Spin conditions in density-matrix bounds: H₂CGeH with C–H1 at 2.2 Å, (5e, 5o)

The model geometry is C1, with these bond lengths in Å: Ge–C 1.90; C–H1 1.09; C–H2 1.09; Ge–H3 1.59. Angles: H1–C–Ge 121°, H2–C–Ge 123°, H3–Ge–C 97°. Dihedrals: H1–C–Ge–H3 42°, H2–C–Ge–H3 −156°. From there C–H1 is set to 2.2 Å, the pieces moving rigidly. H is the Coulomb Hamiltonian of 5 electrons in the 5 natural orbitals of a doublet CASSCF/cc-pVDZ solution, with 18 inner orbitals kept full. This finite model is defined by its integrals in double precision, and its lower bounds say nothing about the continuum.

Orbitals (main atomic weights):
1: on Ge; Ge 4s 52%, Ge 4p 39%
2: σ(C–H1); H1 1s 51%, C 2p 40%
3: π(Ge–C); C 2p 81%, Ge 4p 15%
4: σ*(C–H1); H1 1s 48%, C 2p 39%
5: π*(Ge–C); Ge 4p 76%, C 2p 13%, non-valence 11%

The determinant Φ with occupations |22100⟩ and unpaired spins up lies at −2114.6723 hartree. E is H's lowest doublet eigenvalue, in millihartree (mEh) from there, and −E will be called the correlation energy. How much does each way of imposing the spin tighten the lower bound, and can the bounds order the doublet and the quartet of this H?

Energy bounds are rounded outwards (lower ones down, upper ones up). The gaps and percentages that follow come from the printed numbers.

⟨H⟩ is linear in the one- and two-electron density matrices (the moments), so its minimum under conditions that every state obeys is a lower bound, here certified in interval arithmetic. The minimizing moments are called the optimum. With annihilators a, occupations n = a†a and their total N, ⟨B†B⟩ ≥ 0 for any linear combination B of monomials aa (D), a†a† (Q) or a†a (G). For aaa (T1) or a†aa (T2), the three-electron terms cancel in ⟨B†B + BB†⟩ ≥ 0. T2′ is ⟨B†B + CC†⟩ ≥ 0, where C is of type a†aa and B adds single annihilators to it.

Full CI (75 doublet functions) gives a state Ψ with the leading weights |22100⟩ 0.763, |20120⟩ 0.138, |21110⟩ 0.039, |02102⟩ 0.020, |12101⟩ 0.011, |00122⟩ 0.0038 and occupations 1.921, 1.651, 1.001, 0.350, 0.077. Ψ proves E ≤ −98.279 and is numerically exact, so a lower bound's gap to that is its own slack. The lowest quartet (led by |21110⟩ 0.948, |01112⟩ 0.025) is at most −51.367 and the lowest sextet (led by |11111⟩ 1.00) is at most 91.0.

With only ⟨X(N − 5)⟩ = 0, for X = 1 or a†a, every spin is admitted. ⟨X(S_z − 1/2)⟩ = 0 admits every S ≥ 1/2. ⟨S²⟩ = 3/4 can also be put on spin-averaged moments. One can also fix ⟨S²⟩ together with any S_z of the doublet. In the top component, S_z = 1/2, which is Ψ's and has 3 ↑ and 2 ↓ electrons, ⟨S₋S₊⟩ = 3/4 − 1/2×3/2 = 0, so ⟨XS₊⟩ = 0 as well.

Lower bounds on E, with gaps over the correlation energy:
imposed | moments | DQG | DQG+T1 | DQG+T1+T2′ | seconds | ⟨S²⟩ at DQG
no spin | 190 | −110.04 (12%) | −101.96 (3.7%) | −99.009 (0.74%) | 0.03/0.05/0.3 | 0.68
S², averaged | 190 | −109.99 (12%) | −101.19 (3.0%) | −98.999 (0.73%) | 0.03/0.05/0.3 | 0.75
S_z = 1/2 alone | 465 | −103.89 (5.7%) | −98.959 (0.69%) | −98.374 (0.097%) | 0.1/0.2/1.2 | 0.78
S², S_z = 1/2, S₊ | 465 | −103.57 (5.4%) | −98.867 (0.60%) | −98.350 (0.072%) | 0.1/0.2/1.2 | 0.75

The top component closes 55% of the averaged DQG gap.

With S_z = 1/2 alone, the DQG optimum breaks ⟨XS₊⟩ = 0 for X = a†₃↓a₃↑.
term of XS₊ | Ψ | that optimum
a†₁↑a†₃↓a₃↑a₁↓ | −0.004 | −0.010
a†₂↑a†₃↓a₃↑a₂↓ | −0.014 | −0.006
n₃↓ − n₃↑n₃↓ | 0.037 | 0.056
a†₃↓a†₄↑a₄↓a₃↑ | −0.014 | −0.008
a†₃↓a†₅↑a₅↓a₃↑ | −0.004 | −0.010
sum | 0.001 (0 before rounding) | 0.022

Even in the top component, the DQG optimum violates T1, for example on orbitals 2 [σ(C–H1)], 3 [π(Ge–C)] and 4 [σ*(C–H1)]. Take B₁ = a₄↓a₄↑a₃↑ and B₂ = a₄↓a₃↑a₂↑ (braces are anticommutators).
rounded mean of | Ψ | DQG
{B₁†, B₁} = n₃↑n₄↑n₄↓ + (1−n₃↑)(1−n₄↑)(1−n₄↓) = 1 − n₃↑ − n₄↑ − n₄↓ + n₃↑n₄↑ + n₃↑n₄↓ + n₄↑n₄↓ | 0.152 | 0.144
{B₂†, B₂} = n₂↑n₃↑n₄↓ + (1−n₂↑)(1−n₃↑)(1−n₄↓) | 0.008 | 0.002
{B₁†, B₂} = −[n₃↑n₄↓ − (1−n₃↑)(1−n₄↓)]a†₄↑a₂↑ = (1 − n₃↑ − n₄↓)a†₄↑a₂↑ | −0.032 | −0.031
In the last column the cross term's size exceeds the Cauchy–Schwarz limit √(0.144×0.002) = 0.017. For B = B₁ + 4B₂, ⟨B†B + BB†⟩ = 0.144 + 16×0.002 − 8×0.031 = −0.072, against 0.024 in Ψ. Alone, this 2×2 block gives E ≥ −103.54, closing 0.6% of the gap.

There too, the DQG optimum violates T2, for example on orbitals 1 [on Ge], 2 [σ(C–H1)], 3 [π(Ge–C)], 4 [σ*(C–H1)] and 5 [π*(Ge–C)]. Take B₁ = a†₂↓a₅↑a₄↑, B₂ = a†₃↓a₅↑a₃↑ and B₃ = a†₅↓a₅↑a₁↑.
rounded mean of | Ψ | DQG
{B₁†, B₁} = (1−n₂↓)n₄↑n₅↑ + n₂↓(1−n₄↑)(1−n₅↑) = n₂↓ − n₂↓n₄↑ − n₂↓n₅↑ + n₄↑n₅↑ | 0.772 | 0.802
{B₂†, B₂} = n₃↑(1−n₃↓)n₅↑ + (1−n₃↑)n₃↓(1−n₅↑) | 0.057 | 0.038
{B₃†, B₃} = n₁↑n₅↑(1−n₅↓) + (1−n₁↑)(1−n₅↑)n₅↓ | 0.013 | 0.022
{B₁†, B₂} = −[n₅↑ + (1−n₅↑)]a†₃↓a†₄↑a₃↑a₂↓ = −a†₃↓a†₄↑a₃↑a₂↓ | 0.145 | 0.135
{B₁†, B₃} = −[n₅↑ + (1−n₅↑)]a†₄↑a†₅↓a₂↓a₁↑ = −a†₄↑a†₅↓a₂↓a₁↑ | −0.022 | −0.062
{B₂†, B₃} = −[n₅↑ + (1−n₅↑)]a†₃↑a†₅↓a₃↓a₁↑ = −a†₃↑a†₅↓a₃↓a₁↑ | 0.011 | 0.012
For B = B₁ − 4B₂ + 4B₃, the last column gives ⟨B†B + BB†⟩ = 0.802 + 16×0.038 + 16×0.022 − 8×0.135 − 8×0.062 − 32×0.012 = −0.198, against 0.204 in Ψ. Alone, this 3×3 block gives E ≥ −103.49, closing 1.5% of the gap.

With averaged moments, the DQG optimum violates T1, for example on orbitals 1 [on Ge], 3 [π(Ge–C)] and 5 [π*(Ge–C)]. For B = a₅↑a₃↑a₁↑, {B†, B} = n₁↑n₃↑n₅↑ + (1−n₁↑)(1−n₃↑)(1−n₅↑) = 1 − n₁↑ − n₃↑ − n₅↑ + n₁↑n₃↑ + n₁↑n₅↑ + n₃↑n₅↑ has the mean 0.003 in the averaged Ψ, but −0.012 in that optimum.

The quartet is bounded with averaged moments and ⟨S²⟩ = 15/4. With the top component's bounds and the two trial energies, that encloses its height above the doublet.
conditions | quartet ≥ | at least | at most
DQG | −59.65 | −59.65 − (−98.279) = 38.629 | −51.367 − (−103.57) = 52.203
DQG+T1 | −52.519 | −52.519 − (−98.279) = 45.760 | −51.367 − (−98.867) = 47.500
DQG+T1+T2′ | −51.841 | −51.841 − (−98.279) = 46.438 | −51.367 − (−98.350) = 46.983
DQG proves that the doublet is the lower of the two in these orbitals, and the last rung pins the splitting to a width of 0.545, or 1.2% of the trial energies' difference.